Moment hierarchy for the spin-1/2 Heisenberg model on the pendant-spin NbO net, J = (1, 1)

Spins 1/2 sit on the infinite NbO net with one extra site hanging from every site. Its 3D cell has six sites (A1 to A3, B1 to B3), and A2(−1,−1,0) is A2 shifted by (−1,−1,0) cells. Each cell's nine bonds form two symmetry classes:
class 1, J₁ = 1: A1–A2, A1–A2(−1,−1,0), A1–A3(−1,0,0), A1–A3(0,0,1), A2–A3, A2–A3(0,1,1) (making a connected net)
class 2, J₂ = 1: A1–B1, A2–B2, A3–B3 (to the pendant sites, making dimers)
H = Σ J Sᵢ·Sⱼ counts each bond once, with ħ = 1. Bound the ground-state energy per site, e.

Bounds and proved ranges are rounded outwards (lower ends down, upper ends up), and a tiny safety margin can shift even round values. Gaps and percentages come from the printed numbers.

Let c₁, c₂ be the means of ⟨S·S⟩ over each class. Then e = c₁ + 0.5 c₂. Squares give a first bound. Their four-spin terms cancel by S×S = iS, and an unbonded pair is given its extreme S·S.
Let S be A1's spin, and L₁ the sum over A2, A2(−1,−1,0), A3(−1,0,0), A3(0,0,1) and L₂ the spin of B1. For U = −2.04 S − 0.21 L₁ − 0.5 L₂ + iS×(0.42 L₁ + L₂) and V = 1.02 + S·(0.42 L₁ + L₂),
  0 ≤ U†·U + V² = 4.1616 + 3.0744 S·L₁ + 6.16 S·L₂ + 0.1764 L₁² + 0.84 L₁·L₂ + L₂².
On average S·L₁ = 4c₁, S·L₂ = c₂, L₁² ≤ 6, L₁·L₂ ≤ 1 and L₂² = 0.75, so 12.2976 c₁ + 6.16 c₂ ≥ −6.81.
Multiplying by 0.08132 gives e ≥ −0.55379 + R, with the remainder R = −0.00005 c₁ − 0.00094 c₂ (rounded away from zero). Since c₁ ≤ 1/4 and c₂ ≤ 1/4, R ≥ −0.00025. So e ≥ −0.5541.

Any state bounds e from above. These repeat a unit along the given cell vectors, perhaps with commuting or disjoint gates on top, so that interval arithmetic can evaluate them on the infinite lattice.
optimized unit | repeated by | e ≤
twelve unentangled spins | (1,1,0) (1,0,1) (0,1,1) | −0.375 + 10⁻⁶
twelve spins with 18 commuting gates exp(−iθSᶻSᶻ), one a bond, in local axes | (1,1,0) (1,0,1) (0,1,1) | −0.4837
two 12-site clusters | (1,2,1) (1,0,1) (1,0,−1) | −0.4666
two 12-site clusters joined by four 4-site gates | (1,2,1) (1,0,1) (1,0,−1) | −0.4834

The matrix ⟨P†Q⟩ over any list of operators is positive semidefinite in every state. A ground state averaged over symmetries keeps its energy, so entries can be equated under translations and 48 point operations, and many vanish or coincide by spin symmetries and time reversal. Optimizing over the remaining entries, or moments, is a semidefinite program, whose dual certificate is verified in interval arithmetic. Lists are centred on A1 and B1, with 1 included, and reach is the sum of an operator's sites' distances from the centre, in bonds. For example, with A1, A2, B1 as sites 0 to 2, the matrix's real part, summed over components, includes
P \ Q | S₀ | S₁ | S₂ | iS₀×S₁ | iS₀×S₂
S₀ | 3/4 | c₁ | c₂ | −c₁ | −c₂
S₁ | c₁ | 3/4 | ⟨S₁·S₂⟩ | c₁ | 0
S₂ | c₂ | ⟨S₁·S₂⟩ | 3/4 | 0 | c₂
iS₀×S₁ | −c₁ | c₁ | 0 | 3/8 − (1/2)c₁ | (1/2)⟨S₁·S₂⟩
iS₀×S₂ | −c₂ | 0 | c₂ | (1/2)⟨S₁·S₂⟩ | 3/8 − (1/2)c₂

rung | operators added (how many at each centre) | moments | e ≥ | relative gap to −0.4837 | uncertified c₁, c₂ | seconds
1 | Sᵢ to reach 1 (6+2) | 5 | −1.1251 | 133% | −0.750, −0.750 | <0.1
2 | Sᵢ to reach 4 (140+62) | 130 | −1.1251 | 133% | −0.750, −0.750 | 0.3
3 | Sᵢ·Sⱼ on bonds to reach 7 (173+69) | 313 | −0.7389 | 53% | −0.459, −0.560 | 1
4 | Sᵢ×Sⱼ on bonds to reach 5 (69+21) | 467 | −0.5202 | 7.5% | −0.294, −0.452 | 2
5 | rank-2 SᵢSⱼ on bonds to reach 5 (69+21) | 467 | −0.5202 | 7.5% | −0.294, −0.452 | 2
6 | products of spins two steps apart to reach 2 (78+12) | 939 | −0.5092 | 5.3% | −0.272, −0.474 | 4
7 | three-spin products to reach 2 (40+0) | 1225 | −0.5074 | 4.9% | −0.270, −0.475 | 6
8 | Sᵢ×Sⱼ on bonds to reach 7 (173+69); rank-2 SᵢSⱼ on bonds to reach 7 (173+69); three-spin products to reach 5 (200+40) | 2837 | −0.5055 | 4.5% | −0.269, −0.474 | 31
Rank 2 is the symmetric traceless part of the tensor product, and pairs two steps apart get all three products. Three-spin products live on connected triples, as Sᵢ(Sⱼ·Sₖ) and Sᵢ·(Sⱼ×Sₖ). The levels of a two-arm star require c₁ + c₂ ≥ −1, but rungs 1, 2 and 3 have −1.500, −1.500 and −1.019. Rung 4 has −0.746.

Starting from rung 7's −0.5074, each group of operators is either dropped or extended by one shell, and the extensions' gains were used to choose rung 8:
operators | e ≥ if dropped | next reach (how many) | moments | e ≥ if extended
Sᵢ | −0.5214 | not run | – | –
Sᵢ·Sⱼ on bonds | −0.5074 | not run | – | –
Sᵢ×Sⱼ on bonds | −0.5184 | 7 (173+69) | 1678 | −0.5065
rank-2 SᵢSⱼ on bonds | −0.5074 | 7 (173+69) | 1678 | −0.5074
products of spins two steps apart | −0.5115 | 4 (318+78) | 2335 | −0.5068
three-spin products | −0.5092 | 3 (104+16) | 1413 | −0.5065
Dropping Sᵢ costs most, 0.014 or 59% of that rung's gap. Adding Sᵢ·Sⱼ on bonds gained 0.3862 at first, but none of that is lost by dropping them now.

Rung 8 raises the −0.5541 worked out above to −0.5055, with a separate certificate that isn't printed. So −0.5055 ≤ e ≤ −0.4837, which is 0.1087 to 0.1305 below the unentangled state's −0.375. Quantum Monte Carlo on 1296 sites at temperature 1/40 gives an uncertified −0.4949 ± 0.0001, 49% of the way from the lower bound to the upper. Minimizing and maximizing a mean under rung 7 and e ≤ −0.4837 bounds it too.
symmetry-averaged mean | rung 8, uncertified | best trial state | proved range
c₁ | −0.269 | −0.264 | −0.327 to −0.169
c₂ | −0.474 | −0.440 | −0.630 to −0.314
S·S on A1–A3 (2 steps) | 0.160 | not run | 0.032 to 0.229
S·S on A1–B2 (2 steps) | 0.206 | not run | 0.125 to 0.241
S·S on A1–A1(1,0,0) (3 steps) | −0.152 | not run | −0.257 to 0.021
S·S on A1–B3 (3 steps) | −0.183 | not run | −0.273 to −0.010
S·S on A1–A1(0,1,1) (4 steps) | 0.150 | not run | not run

At other values of J₂, rung 7 and a state with commuting gates, its repeating unit and angles chosen afresh for each row, give these bounds, beside the rung's uncertified means:
J₂ | e ≥ | e ≤ | relative gap | c₁ | c₂ | S·S on A1–A3
0.25 | −0.3679 | −0.3502 | 5.1% | −0.34 | −0.26 | 0.20
0.5 | −0.4056 | −0.3876 | 4.6% | −0.32 | −0.34 | 0.19
0.75 | −0.4522 | −0.4322 | 4.6% | −0.30 | −0.41 | 0.18
1.25 | −0.5708 | −0.5422 | 5.3% | −0.23 | −0.54 | 0.13
1.5 | −0.6420 | −0.6076 | 5.7% | −0.19 | −0.60 | 0.09
2 | −0.8039 | −0.7592 | 5.9% | −0.12 | −0.68 | 0.04